A sum of squares for three coupled anharmonic coordinates

(a) A particle in three dimensions has H = −∇² + V with V = x⁴ + x²y²/2 + x²z² + 4y⁴ + y² + 4z² (ħ²/2m = 1). E₀ is its lowest energy. Enclose E₀ between a sum of squares and a Gaussian.
(b) As in (a), with V = x⁴ + x²y²/2 + x²z² + 4y⁴ + 4y² + 4z².

Bounds are rounded outwards (lower ones down, upper ones up). Gaps and percentages come from the rounded numbers as printed.

(a) For any real vector field W, H = ΣAᵢ†Aᵢ + U with Aᵢ = ∂ᵢ + Wᵢ and U = V + div W − |W|². So E₀ ≥ min U.

W = (3x/2, 3y/2, 3z/2) has div W = 9/2 and |W|² = 9x²/4 + 9y²/4 + 9z²/4, so
  U = x⁴ + x²y²/2 + x²z² + 4y⁴ − 9x²/4 − 5y²/4 + 7z²/4 + 9/2
    = (x² + y²/4 − 9/8)² + (63/16)(y² − 11/126)² + x²z² + 7z²/4 + 1615/504
and E₀ ≥ 1615/504 > 3.204.

W = (x, 2y, 2z) has div W = 5 and |W|² = x² + 4y² + 4z², so
  U = x⁴ + x²y²/2 + x²z² + 4y⁴ − x² − 3y² + 5
    = (x² + y²/4 − 1/2)² + (63/16)(y² − 22/63)² + x²z² + 269/63
and E₀ ≥ 269/63 > 4.269.

Upper bound. Let ψ² be Gaussian with variances (α, β, δ) and mean 0, so that its kinetic energy is 1/(4α) + 1/(4β) + 1/(4δ). Here ⟨V⟩ = 3α² + αβ/2 + αδ + 12β² + β + 4δ. With α = 3/8, β = 3/16 and δ = 1/4, E₀ ≤ (2/3 + 4/3 + 1) + (27/64 + 9/256 + 3/32 + 27/64 + 3/16 + 1) = 1321/256 < 5.161.

So 4.269 ≤ E₀ ≤ 5.161, a gap of 18% of the zero-point energy. Numerically (uncertified) E₀ ≈ 5.0847. On the same scale the lower bounds 3.204 and 4.269 miss it by 37% and 16%, and the upper by 1.5%.

(b) W = (3x/2, 3y/2, 3z/2) has div W = 9/2 and |W|² = 9x²/4 + 9y²/4 + 9z²/4, so
  U = x⁴ + x²y²/2 + x²z² + 4y⁴ − 9x²/4 + 7y²/4 + 7z²/4 + 9/2
    = (x² − 3y²/4 − 9/8)² + (55/16)(y² + 1/110)² + 2x²y² + x²z² + 7z²/4 + 1423/440
and E₀ ≥ 1423/440 > 3.234.

W = (x, 5y/2, 2z) has div W = 11/2 and |W|² = x² + 25y²/4 + 4z², so
  U = x⁴ + x²y²/2 + x²z² + 4y⁴ − x² − 9y²/4 + 11/2
    = (x² + y²/4 − 1/2)² + (63/16)(y² − 16/63)² + x²z² + 1259/252
and E₀ ≥ 1259/252 > 4.996.

Upper bound. Here ⟨V⟩ = 3α² + αβ/2 + αδ + 12β² + 4β + 4δ. With α = 1/3, β = 1/6 and δ = 1/4, E₀ ≤ (3/4 + 3/2 + 1) + (1/3 + 1/36 + 1/12 + 1/3 + 2/3 + 1) = 205/36 < 5.695.

So 4.996 ≤ E₀ ≤ 5.695, a gap of 12% of the zero-point energy. Numerically (uncertified) E₀ ≈ 5.6594. On the same scale the lower bounds 3.234 and 4.996 miss it by 43% and 12%, and the upper by 0.63%.